Randomly frozen atoms in a harmonic tetragonal lattice: the zero-point energy

Atoms of mass 1 on the infinite tetragonal lattice (square layers directly above one another) have one displacement x each. A site has 4 in-plane bonds and 2 interlayer bonds. A bond costs ½K(x_i − x_j)², with K = 10 (in-plane) and 1 (interlayer). Independently, with probability 1/2, each atom is frozen in place.
Bound the quantum ground-state energy per atom, e, with ħ = 1.

Bounds and ranges, including those in percent, are rounded outwards (lower ends down, upper ends up). Gaps and other percentages come from the printed bounds.

Let ξ = 1 or 0 be the factor on an atom's inverse mass, so that ξ_k = ⟨ξᵏ⟩ = 1/2 for every k ≥ 1. With D the force-constant matrix in mass-weighted coordinates, e = ½ tr √D per atom. This is 3.12212 to 3.12233 if every ξ = 1, and 0 if every ξ = 0. It is jointly concave in the ξ's and, as a trace norm, jointly convex in their square roots. By Jensen's inequality, the uniform crystal with ξ = 1/2 gives e ≤ 2.208, and that with ξ = 1/4 = ⟨√ξ⟩² gives e ≥ 1.561. The latter is also the energy of two pure domains, up to rounding.

At most μ₀ = 1/2 mode per atom can have ω > 0. The moments μ_k = tr Dᵏ per atom are sums over closed walks on the atoms. Staying has the weight 42/m, and stepping along a bond −K/m. Using one atom j times brings a factor ξ_j:
μ₁ = 42ξ₁ = 21
μ₂ = 1764ξ₂ + 402ξ₁² = 1965/2
μ₃ = 74088ξ₃ + 50652ξ₁ξ₂ = 49707
μ₄ = 3111696ξ₄ + 2836512ξ₁ξ₃ + 1458258ξ₂² + 243204ξ₁²ξ₂ + 81600ξ₁⁴ = 2665041

Now 2e sums ω over the modes, and μ_k sums ω²ᵏ. By Hölder's inequality, e ≤ ½√(μ₀μ₁) ≤ 1.6202 and e ≥ ½√(μ₁³/μ₂) ≥ 1.5350. Polynomials that are nonnegative for ω ≥ 0 and have no odd power beyond ω, summed over the modes, do better:
(ω − 6)²(ω − 7)²(ω² + 26ω + 211) = ω⁶ − 212ω⁴ + 26755ω² − 184548ω + 372204 ≥ 0, so 369096e ≤ 372204μ₀ + 26755μ₁ − 212μ₂ + μ₃, or e ≤ 1.5969.
ω(ω − 6)²(ω − 8)²(61ω³ + 1708ω² + 17236ω + 65856) = 61ω⁸ − 12776ω⁶ + 1033936ω⁴ − 48798720ω² + 151732224ω ≥ 0, so 303464448e ≥ 48798720μ₁ − 1033936μ₂ + 12776μ₃ − 61μ₄, or e ≥ 1.5864.

Such polynomials with n double roots need the moments up to μ_2n, and the best roots are Gauss nodes. The moments are exact, from an expansion in the fluctuations of ξ with the listed number of terms.
n | μ_2n/μ_(2n−1) | terms | e ≥ | e ≤ | gap/upper bound | seconds from n − 1 to n
2 | 53.6 | 520 | 1.5877 | 1.5963 | 0.54% | 0.002
3 | 58.0 | 4392 | 1.59376 | 1.59496 | 0.075% | 0.006
4 | 61.0 | 34744 | 1.594622 | 1.594841 | 0.014% | 0.04
5 | 63.1 | 266504 | 1.594783 | 1.594825 | 0.0026% | 0.4
6 | 64.6 | 2018512 | 1.594812 | 1.594822 | 0.00063% | 4
In all, 1.594812 ≤ e ≤ 1.594822.

The random mixture lies 2.155% to 2.163% above two pure domains. At other probabilities, with n = 5:
probability | μ₁ | μ₂ | e ≥ | e ≤ | excess over domains
0.1 | 37.8 | 1913.22 | 2.82314 | 2.82503 | 0.46% to 0.54%
0.25 | 31.5 | 1549.125 | 2.36928 | 2.36978 | 1.17% to 1.21%
0.75 | 10.5 | 466.125 | 0.804019 | 0.804022 | 3.002% to 3.010%
0.9 | 4.2 | 180.42 | 0.323085 | 0.323086 | 3.475% to 3.483%